Temple and Schur bounds for Fe₄ as a sulfide-bridged chain

Sites 1, 3, 4 are Fe²⁺ (s = 2); site 2 is Fe³⁺ (s = 5/2). H = Σ J Sᵢ·Sⱼ over 3 bonds (model values, cm⁻¹):
J = 300 on 1–2
J = 280 on 2–3
J = 60 on 3–4
Bound E(S), the lowest energy of total spin S, and find the ground state's spin.

Bounds are rounded outwards (lower ones down, upper ones up), and the squared elements w and the terms of Schur's sum are rounded up. Errors and differences come from the printed numbers.

With S(…) summing spins, H is H₀ = 280 S(1,3)·S₂ plus V = 20 S₁·S₂ + 60 S₃·S₄. If S(1,3) and S(1,2,3) have spins a and b, H₀ has Kambe's levels ε = −140 a(a+1) + 140 b(b+1) − 1225. Piece by piece,
  20 S₁·S₂ ≥ −20×2×(5/2 + 1) = −140
  60 S₃·S₄ ≥ −60×2×(2 + 1) = −360
So V ≥ −140 − 360 = −500.

By Weyl, a sector's nth level is at least its nth ε − 500; ρ is this bound for n = 2. Its first Kambe state has ⟨H⟩ = η ≥ E, where each bond of V adds J × projection factors × the dot product of the groups it joins. V's squared elements w to other states follow from 6j symbols, and only nonzero ones are listed. Temple gives E ≥ η − Σw/(ρ − η) if η < ρ. The Schur complement gives E ≥ L if L < ρ and Σ w/(ε − 500 − L) ≤ η − L.

S = 1/2, 9 multiplets: (a, b) = (4, 3/2) at ε = −3500, (4, 5/2) at −2800, (3, 3/2) at −2380, (3, 5/2) at −1680, …
  η = −3500 + 20×(1/2)×(−25/2) + 60×(−9/2) = −3895, and ρ = −3300.
  To (4, 5/2) at −2800: w = 60²×1/2 = 1800
  To (3, 3/2) at −2380: w = (5×20 + 6×60)²×27/560 < 10203
  To (3, 5/2) at −1680: w = 60²×1/70 < 51.43
  Temple: E ≥ −3895 − 12054.43/595 ≥ −3915.3.
  Schur: L = −3908 works, as 1800/608 + 10203/1028 + 51.43/1728 ≤ 2.97 + 9.93 + 0.03 = 12.93 ≤ 13.

S = 3/2, 15 multiplets: (a, b) = (4, 3/2) at ε = −3500, (3, 1/2) at −2800, (4, 5/2) at −2800, (3, 3/2) at −2380, …
  η = −3500 + 20×(1/2)×(−25/2) + 60×(−3) = −3805, and ρ = −3300.
  To (3, 1/2) at −2800: w = 60²×27/14 < 6943
  To (4, 5/2) at −2800: w = 60²×7/4 = 6300
  To (3, 3/2) at −2380: w = (5×20 + 4×60)²×27/560 < 5574
  To (3, 5/2) at −1680: w = 60²×1/20 = 180
  Temple: E ≥ −3805 − 18997/505 ≥ −3842.7.
  Schur: L = −3835.7 works, as 6943/535.7 + 6300/535.7 + 5574/955.7 + 180/1655.7 ≤ 12.97 + 11.77 + 5.84 + 0.11 = 30.69 ≤ 30.7.

S = 5/2, 18 multiplets: (a, b) = (4, 3/2) at ε = −3500, (3, 1/2) at −2800, (4, 5/2) at −2800, (3, 3/2) at −2380, …
  η = −3500 + 20×(1/2)×(−25/2) + 60×(−1/2) = −3655, and ρ = −3300.
  To (3, 1/2) at −2800: w = 60²×3 = 10800
  To (4, 5/2) at −2800: w = 60²×3 = 10800
  To (3, 3/2) at −2380: w = (15×20 + 2×60)²×3/560 = 945
  To (3, 5/2) at −1680: w = 60²×3/35 < 308.6
  Temple: E ≥ −3655 − 22853.6/355 ≥ −3719.4.
  Schur: L = −3709.2 works, as 10800/409.2 + 10800/409.2 + 945/829.2 + 308.6/1529.2 ≤ 26.4 + 26.4 + 1.14 + 0.21 = 54.15 ≤ 54.2.

S = 7/2, 18 multiplets: (a, b) = (4, 3/2) at ε = −3500, (4, 5/2) at −2800, (3, 3/2) at −2380, (4, 7/2) at −1820, …
  η = −3500 + 20×(1/2)×(−25/2) + 60×3 = −3445, and ρ = −3300.
  To (4, 5/2) at −2800: w = 60²×3 = 10800
  To (3, 3/2) at −2380: w = (5×20 − 4×60)²×27/560 = 945
  To (3, 5/2) at −1680: w = 60²×3/35 < 308.58
  Temple: E ≥ −3445 − 12053.58/145 ≥ −3528.2.
  Schur: L = −3500.6 works, as 10800/200.6 + 945/620.6 + 308.58/1320.6 ≤ 53.839 + 1.523 + 0.234 = 55.596 ≤ 55.6.

Diagonalization certifies −3905.0255 ≤ E(1/2) ≤ −3905.0254. Errors from that upper end, relative to η − E ≈ −3895 + 3905.0254 = 10.0254, with Schur and Ritz keeping the lowest Kambe states exactly:
  Weyl: ≥ −4000 (947%)
  Temple: ≥ −3915.3 (102%)
  1 state: ≥ −3908 (30%), ≤ −3895 (100%)
  2 states: ≥ −3907.0 (20%), ≤ −3897.3 (77%)
  3 states: ≥ −3905.068 (0.42%), ≤ −3904.81 (2.1%)
  5 states: ≥ −3905.0261 (<0.01%), ≤ −3905.0219 (0.035%)
Second-order perturbation theory, −3895 − 1800/700 − 10203/1120 − 51.43/1820 ≈ −3906.7, is too low by 17% of η − E.

For other spins Weyl gives E(9/2) ≥ −3300 from (4, 5/2), E(11/2) ≥ −2320 from (4, 7/2), E(13/2) ≥ −1060 from (4, 9/2), and no less for the rest. So S = 1/2 is lowest, by between −3835.7 + 3905.0254 = 69.3254 and −3805 + 3905.0255 = 100.0255 cm⁻¹.